Supersymmetric fermions on a graph of six sites and ten bonds

Spinless fermions may not occupy both ends of a bond, and the bonds are 1–2, 1–3, 2–3, 2–4, 2–5, 2–6, 3–4, 3–5, 3–6, 5–6. Pᵢ projects on the states with all neighbours of i empty, and H = Σᵢ λᵢ²Pᵢ + Σ λᵢλⱼ(Pᵢc†ᵢcⱼPⱼ + h.c.), the second sum over bonds. Find the lowest eigenvalue E₀, and the particle numbers N at which it occurs, for
  (a) λ = (1, 1, 3, 1, 1, 1)
  (b) λ = (1, 1, 1, 1, 1, 1)
  (c) λ = (1, 1, 1, 1, 2, 2)
  (d) λ = (2, 2, 2, 2, 1, 1)

(a) Q = Σ λᵢcᵢPᵢ has Q² = 0 and QQ† + Q†Q = H. So H ≥ 0, and Q pairs every state of positive energy with one of the other parity. Counting configurations by N gives Witten's index 1 − 6 + 5 − 2 = −2, so E₀ = 0. With kets listing the occupied sites, created in ascending order, Q|i⟩ = λᵢ|∅⟩ and
  Q|14⟩ = −|1⟩ + |4⟩; Q|15⟩ = −|1⟩ + |5⟩; Q|16⟩ = −|1⟩ + |6⟩; Q|45⟩ = −|4⟩ + |5⟩; Q|46⟩ = −|4⟩ + |6⟩
  Q|145⟩ = |14⟩ − |15⟩ + |45⟩; Q|146⟩ = |14⟩ − |16⟩ + |46⟩
On N = 1 to 3, Q has the ranks 1, 3, 2, whatever the λ, as rescaling each ket by the product of its λᵢ shows. A sector has as many zero-energy states as configurations, minus the ranks of Q into it and out of it. At N = 1 the number of zero-energy states is 6 − 1 − 3 = 2, such as −3|2⟩ + |3⟩. On that state Q gives the coefficients −3 + 3 on |∅⟩, and Q† finds no free site. All these sums vanish. So E₀ = 0, and it occurs only at N = 1.

(b) Now
  Q|14⟩ = −|1⟩ + |4⟩; Q|15⟩ = −|1⟩ + |5⟩; Q|16⟩ = −|1⟩ + |6⟩; Q|45⟩ = −|4⟩ + |5⟩; Q|46⟩ = −|4⟩ + |6⟩
  Q|145⟩ = |14⟩ − |15⟩ + |45⟩; Q|146⟩ = |14⟩ − |16⟩ + |46⟩
On N = 1 to 3, Q has the ranks 1, 3, 2. At N = 1 the number of zero-energy states is 6 − 1 − 3 = 2, such as −|2⟩ + |3⟩. On that state Q gives the coefficients −1 + 1 on |∅⟩, and Q† finds no free site. All these sums vanish. So E₀ = 0, and it occurs only at N = 1.

(c) Now
  Q|14⟩ = −|1⟩ + |4⟩; Q|15⟩ = −2|1⟩ + |5⟩; Q|16⟩ = −2|1⟩ + |6⟩; Q|45⟩ = −2|4⟩ + |5⟩; Q|46⟩ = −2|4⟩ + |6⟩
  Q|145⟩ = 2|14⟩ − |15⟩ + |45⟩; Q|146⟩ = 2|14⟩ − |16⟩ + |46⟩
On N = 1 to 3, Q has the ranks 1, 3, 2. At N = 1 the number of zero-energy states is 6 − 1 − 3 = 2, such as −|2⟩ + |3⟩. On that state Q gives the coefficients −1 + 1 on |∅⟩, and Q† finds no free site. All these sums vanish. So E₀ = 0, and it occurs only at N = 1.

(d) Now
  Q|14⟩ = −2|1⟩ + 2|4⟩; Q|15⟩ = −|1⟩ + 2|5⟩; Q|16⟩ = −|1⟩ + 2|6⟩; Q|45⟩ = −|4⟩ + 2|5⟩; Q|46⟩ = −|4⟩ + 2|6⟩
  Q|145⟩ = |14⟩ − 2|15⟩ + 2|45⟩; Q|146⟩ = |14⟩ − 2|16⟩ + 2|46⟩
On N = 1 to 3, Q has the ranks 1, 3, 2. At N = 1 the number of zero-energy states is 6 − 1 − 3 = 2, such as −|2⟩ + |3⟩. On that state Q gives the coefficients −2 + 2 on |∅⟩, and Q† finds no free site. All these sums vanish. So E₀ = 0, and it occurs only at N = 1.